22 spin-polarized electrons on Haldane's sphere at 2l = 41 with V₁, V₃ and V₅ repulsion

N = 22 spin-polarized electrons share the 42 orbitals of one Landau level on a sphere, a finite shell with l = 41/2. That is the value 2l = 2 N − 3 of the Moore–Read ν = 1/2 state. With n_m the number of pairs of angular momentum 2l − m (m odd), and Haldane's pseudopotentials V_m as coefficients,
H = n₁ + 0.5 n₃ + 0.25 n₅.
Bound the ground-state energy E.

Bounds are rounded outwards (lower ones down, upper ones up), and the certificate's constant down. Gaps come from the printed numbers, and the shares of the excess are rounded to sum to 100%.

The 21 numbers n_m ≥ 0 sum to 231. Spread evenly over the pair states they give 36.96, the mean energy of all 5.1×10¹¹ states. The occupations 111000000011111111111000000000011111111000 of the L_z orbitals give E ≤ 31.36. An unrestricted determinant (0.5 s) gives E ≤ 31.11. Gaps to the best upper bound are given as shares of the 5.85 gained below that mean.

Minimizing ⟨H⟩ over mean n_m, under conditions that every state obeys, bounds E from below. The rank-k density multipole has the square G_k = 22 + 2 Σ R_k(m) n_m ≥ 0, where the 6j symbol in R_k(m) = 42(−1)^m{41/2 41/2 41−m; 41/2 41/2 k} makes it a polynomial in x = (41 − m)(42 − m)/881.5 − 1: R₁ = x, R₂ = (5289 x² + 6 x − 1763)/3520. The 20 holes form h_m = n_m − (1/21) w_m ≥ 0 pairs in a channel of w_m states, so n₁ ≥ 27/7, n₃ ≥ 11/3, n₅ ≥ 73/21 and so on.
The G_k with k ≤ 2 leave the bound at the trivial 0.
With G₁, …, G₃ alone, the minimum 18.35 has n₃ ≈ 36.71, n₇ ≈ 87.78, n₂₃ ≈ 87.09 and n₂₅ ≈ 19.41, where R₃ ≈ −0.229, −0.421, 0.347, 0.213 and G₁ = G₂ = G₃ = 0. Dually, with rounded multipliers, every V_m ≥ 0.1439 + 0.4804 R₁ + 0.5370 R₂ + 0.3380 R₃, and Σ R_k n_m ≥ −11, so E ≥ 231·0.1439 − 11·1.3554 ≥ 18.33.
With G₁, …, G₄ alone, the minimum 22.50 has n₁ ≈ 22.50, n₇ ≈ 97.19, n₁₉ ≈ 23.63, n₂₁ ≈ 70.04 and n₄₁ ≈ 17.64, where R₄ ≈ 0.015, −0.027, −0.158, −0.323, 1.000 and G₁ = G₂ = G₃ = G₄ = 0. Dually, again with rounded multipliers, every V_m ≥ 0.1681 + 0.4542 R₁ + 0.5262 R₂ + 0.3733 R₃ + 0.1332 R₄, so E ≥ 231·0.1681 − 11·1.4869 ≥ 22.47.
With G₁, …, G₈ alone, the minimum 24.53 has n₁ ≈ 21.32, n₃ ≈ 6.42, n₇ ≈ 81.31, n₁₅ ≈ 53.04, n₂₅ ≈ 34.08, n₂₇ ≈ 29.44 and n₄₁ ≈ 5.39, where R₈ ≈ −0.447, 0.321, −0.291, −0.023, 0.321, 0.171, 1.000 and G₁ = G₂ = G₃ = G₄ = G₇ = G₈ = 0.
With G₁, …, G₁₀ alone, the minimum 25.28 has n₁ ≈ 11.54, n₃ ≈ 27.49, n₇ ≈ 66.40, n₁₅ ≈ 35.92, n₁₇ ≈ 21.70, n₂₁ ≈ 0.243, n₂₃ ≈ 47.37, n₃₅ ≈ 14.30 and n₃₇ ≈ 6.05, where R₉ ≈ −0.390, 0.311, −0.132, −0.259, −0.045, 0.258, 0.029, 0.261, −0.192 and G₁ = G₂ = G₃ = G₄ = G₅ = G₇ = G₈ = G₉ = 0.
Each row gives the bound, and the multipole that its minimum violates most, both from unrounded n_m.
conditions | E ≥ | gap | worst multipole | time
G_k, k ≤ 2 | 0.00 | 532% | G₃ = −210 | 1 ms
G_k, k ≤ 3 | 18.35 | 218% | G₄ = −103 | 1 ms
G_k, k ≤ 4 | 22.50 | 147% | G₇ = −92 | 2 ms
G_k, k ≤ 5 | 22.50 | 147% | G₇ = −92 | 2 ms
G_k, k ≤ 6 | 22.50 | 147% | G₇ = −92 | 3 ms
G_k, k ≤ 8 | 24.53 | 112% | G₉ = −85 | 4 ms
G_k, k ≤ 10 | 25.28 | 99.7% | G₂₁ = −30 | 5 ms
G_k, k ≤ 12 | 25.29 | 99% | G₁₃ = −46 | 6 ms
G_k, k ≤ 16 | 26.55 | 78% | G₂₁ = −26 | 10 ms
G_k, k ≤ 20 | 26.56 | 78% | G₂₁ = −26 | 40 ms
G_k, k ≤ 28 | 26.73 | 75% | G₃₈ = −1.8 | 0.1 s
G_k, k ≤ 41 | 26.73 | 75% | all ≥ 0 | 0.1 s
all G_k, holes | 26.79 | 74% | all ≥ 0 | 0.2 s

A rounded certificate for the full linear program subtracts
0.24916 G₁ + 0.26555 G₂ + 0.17184 G₃ + 0.05736 G₄ + 0.02098 G₇ + 0.02542 G₈ + 0.01441 G₉ + 0.01187 G₁₂ + 0.02948 G₁₃ + 0.03029 G₁₄ + 0.01554 G₁₅ + 0.00218 G₂₀ + 0.01083 G₂₁ + 0.01041 G₂₂ + 0.00563 G₂₃ + 0.01694 h₁₃ + 0.00502 h₁₉ + 0.00188 h₃₅ + 0.00875 h₃₉ + 0.02613 h₄₁
from H, leaving the constant −20.19968 and pair energies ≥ 0.20340. So E ≥ 231·0.20340 − 20.19968 ≥ 26.78. The best trial state's excess of 4.33 over that sits, by unrounded values, in G₃ (17%), G₂ (15%), G₁₃ (10%), G₁₄ (9%), G₄ (8%) and G₈ (7%), with the other 34% in smaller terms. The unrounded certificate, which isn't printed, proves the stronger 26.79.

For cubic O, O†O + OO† has no three-body part, so it constrains the n_m too. Its positivity for O = a†a†a† (T1: 57 blocks up to 7×7, 0.1 s) gives 27.35 (gap 64%). Adding O = a†a†a (T2: 61 blocks up to 21×21, 0.5 s) gives 29.34 (gap 30%). In all, 29.34 ≤ E ≤ 31.11, with the lower bound from the run with T2, whose own certificate isn't printed.

The mean n_m for m ≤ 19 at each optimum, and the structure factor from all the unrounded n_m (uncertified):
m | x | spread evenly | linear program | + T1, T2 | best trial
1 | 0.86 | 21.73 | 16.05 | 15.39 | 17.37
3 | 0.68 | 20.66 | 19.00 | 20.07 | 16.83
5 | 0.51 | 19.59 | 4.97 | 15.70 | 21.28
7 | 0.35 | 18.51 | 49.48 | 29.59 | 22.87
9 | 0.20 | 17.44 | 15.60 | 19.20 | 20.17
11 | 0.06 | 16.37 | 14.42 | 15.60 | 16.66
13 | −0.08 | 15.29 | 2.71 | 11.83 | 13.91
15 | −0.20 | 14.22 | 17.23 | 12.70 | 12.18
17 | −0.32 | 13.15 | 19.37 | 13.62 | 11.75
19 | −0.43 | 12.07 | 2.14 | 11.91 | 11.75
G_k/22 for k = 1, …, 12, linear program: 0, 0, 0, 0, 2.03, 0.95, 0, 0, 0, 1.97, 1.66, 0.
+ T1, T2: 0.005, 0.03, 0.09, 0.24, 1.25, 0.87, 0.40, 0.41, 0.65, 1.08, 0.83, 0.52.
Best trial: 0.04, 0.11, 0.20, 0.28, 1.28, 0.70, 0.44, 0.50, 0.52, 0.62, 0.60, 0.63.

Adding ⟨H⟩ ≤ 31.11 and extremizing each quantity proves that every ground state has 9.42 ≤ ⟨n₁⟩ ≤ 21.25, 9.77 ≤ ⟨n₃⟩ ≤ 33.80, 0.89 ≤ ⟨G₅⟩ ≤ 46.37 and G₁ ≤ 7.64. As L(L + 1) = 440.75 G₁, its angular momentum is L ≤ 57, out of a possible 220.